Casimir bounds for Fe₄ as a sulfide-bridged chain

All 4 sites are Fe²⁺ (s = 2). H = Σ J Sᵢ·Sⱼ over 3 bonds (model values, cm⁻¹):
J = 150 on 1–2, 2–3, 3–4
Bound E₀, the lowest of its 625 energies, by splitting H into solvable pieces.

Bounds are rounded outwards (lower ones down, upper ones up). Gaps, the slack and its shares come from the printed numbers.

If H is a sum of pieces, E₀ is at least the sum of their lowest eigenvalues. S(A) sums the spins on the sites A, so S(A)² = Σ s(s+1) + 2Σ Sᵢ·Sⱼ. Two such spins of sizes a and b, coupled to c (written a ⊗ b → c), have S(A)·S(B) = [c(c+1) − a(a+1) − b(b+1)]/2. Images are under (1 4)(2 3).

Minimizing each bond, E₀ ≥ −3×150×2×(2 + 1) = −2700. That would need S₂·S(1,3) = −2×6 = −12, below its minimum −10.

A star is a site with some of its neighbours. A linear program shares the couplings among stars:
  75 S₂·S(1,3) ≥ −75×2×(4 + 1) = −750; likewise S₃·S(2,4)
  75 S₁·S₂ ≥ −75×2×(2 + 1) = −450; likewise S₃·S₄
Pairs in several pieces get their full J: 2×75 = 150 on 1–2, 2–3 (and pairs equivalent by symmetry). So E₀ ≥ −2×750 − 2×450 = −2400.

Any state's mean energy bounds E₀ from above. A collinear state with 2, 4 down satisfies every bond and gives −3×600 = −1800. In a coupled state Sᵢ acts as gᵢS(A) (projection theorem), with g = 1 at first. Joining A to B adds the energy K times the product S(A)·S(B), where K = Σ J gᵢgⱼ over the bonds between them:
  Align S(1,3) to 4: g = 1/2.
  Align S(2,4) to 4: g = 1/2.
  S(1,3) with S(2,4), 4 ⊗ 4 → 0: product (0 − 20 − 20)/2 = −20, K = 3×150×(1/2)×(1/2) = 112.5, energy −2250.
So E₀ ≤ −2250, with S = 0.

method | certified E₀ | relative gap to −2283.1
3 bonds | ≥ −2700.0 | 18%
+ 2 stars | ≥ −2400.0 | 5.1%
+ mixtures of S(A)², S(B)², S(A)·S(B) (<0.1 s) | ≥ −2400.0 | 5.1%
SDP, ⟨O†O⟩ ≥ 0 for O linear in the spins (4 moments, <0.1 s) | ≥ −2700.1 | 18%
SDP, O quadratic (17 moments, <0.1 s) | ≥ −2286.1 | 0.13%
collinear | ≤ −1800.0 | 21%
coupled | ≤ −2250.0 | 1.4%
diagonalization (blocks ≤ 17, <0.1 s) | −2283.2 to −2283.1 | 0

Uncertified ⟨Sᵢ·Sⱼ⟩, averaged over images, in the ground state (coupled state in brackets): −5.38 (−5.00) on 1–2, −4.46 (−5.00) on 2–3. The last split's slack, −2283.1 + 2400 = 116.9, divides among its pieces by how far their means in that state (from unrounded correlations) exceed their minima:
piece | mean | minimum | share with images
75 S₁·S₂ | −403.4 | −450 | 80%
75 S₂·S(1,3) | −738.2 | −750 | 20%

Diagonalization finds S = 0 for the ground state. It puts other total spins, led by 1, above −2212.2, so at least 70.9 cm⁻¹ higher.